The order of levels in an inverse-square-plus-linear potential in three dimensions

A particle in three dimensions has H = −∇² + V with V = r/4 + 2/r² (ħ²/2m = 1). Let E(n, ℓ) be the level with n radial nodes and angular momentum ℓ ≥ 0. Place E(1, 0) among the nodeless levels E(0, ℓ).

Bounds are rounded outwards (lower ones down, upper ones up). Percentages come from the rounded numbers as printed.

Sector ℓ = 0. Here ∇²ψ = ψ″ + 2ψ′/r, with weight r². The Kratzer potential V₀ = 2/r² − 4/r has levels eₙ = −4/(n + 2)². Since
  r(V − V₀ − 2) = r²/4 − 2r + 4 = (1/4)(r − 4)² ≥ 0
min–max gives E(1, 0) ≥ −4/9 + 2 = 14/9.

Take φ = r^(5/2) e^(−r) and the orthogonal χ = (r − 4)φ. Matrix elements are taken as (g, Hh) = ∫(g′h′ + Vgh). Averaging over the normalized φ², ⟨rⁿ⁺¹⟩/⟨rⁿ⟩ = (n + 8)/2, so ⟨1/r²⟩ = 2/21, ⟨1/r⟩ = 2/7, ⟨r⟩ = 4, ⟨r²⟩ = 18 and ⟨r³⟩ = 90. Then
  (φ, Hφ) = ⟨r/4 + 1 − 5/r + 33/(4r²)⟩ = 1 + 1 − 10/7 + 11/14 = 19/14
  (φ, Hχ) = ⟨r²/4 − 10 + 123/(4r) − 33/r²⟩ = 9/2 − 10 + 123/14 − 22/7 = 1/7
  (χ, Hχ) = ⟨r³/4 − r² − 11r + 313/4 − 166/r + 132/r²⟩ = 45/2 − 18 − 44 + 313/4 − 332/7 + 88/7 = 109/28
  ‖χ‖² = ⟨r² − 8r + 16⟩ = 18 − 32 + 16 = 2
The Ritz values solve (E − 19/14)(E − 109/56) = 1/98, so E(0, 0) ≤ 185/112 − √((33/112)² + 1/98) < 1.3404 and E(1, 0) ≤ 185/112 + √((33/112)² + 1/98) < 1.9633.

Sector ℓ = 1, where ψ = rf(r) times a harmonic and the weight is r⁴. Take f = φ = r^(5/3) e^(−r), so that f′/φ = 5/(3r) − 1. Averaging over the normalized φ², ⟨rⁿ⁺¹⟩/⟨rⁿ⟩ = (3n + 25)/6, so ⟨1/r²⟩ = 18/209, ⟨1/r⟩ = 3/11 and ⟨r⟩ = 25/6. Then
  kinetic = ⟨1 − 10/(3r) + 25/(9r²)⟩ = 1 − 10/11 + 50/209 = 69/209
  potential = ⟨r/4 + 2/r²⟩ = 25/24 + 36/209 = 6089/5016
and E(0, 1) ≤ 69/209 + 6089/5016 = 7745/5016 < 1.5441.

Sector ℓ = 3, where ψ = r³f(r) times a harmonic and the weight is r⁸. Here H ≥ inf U with U = V + div W − W² and div W = W′ + 8W/r. For W = 3/4,
  div W = 6/r and W² = 9/16
  U = r/4 − 9/16 + 6/r + 2/r²
  r²(U − 393/200) = r³/4 − 1011r²/400 + 6r + 2 = (r − 26/5)²(r/4 + 1/14) + (3/2800)(r − 8)² ≥ 0
so E(0, 3) ≥ 393/200 = 1.965.

So E(0, 1) < E(1, 0) < E(0, 3), with 1.5555 ≤ E(1, 0) ≤ 1.9633, a width of 67% of its numerical height above E(0, 0). These bounds don't place E(0, 2). Numerically (uncertified), E(1, 0) ≈ 1.93840, E(0, 0) ≈ 1.33391, E(0, 1) ≈ 1.53652, E(0, 2) ≈ 1.80773 and E(0, 3) ≈ 2.08763.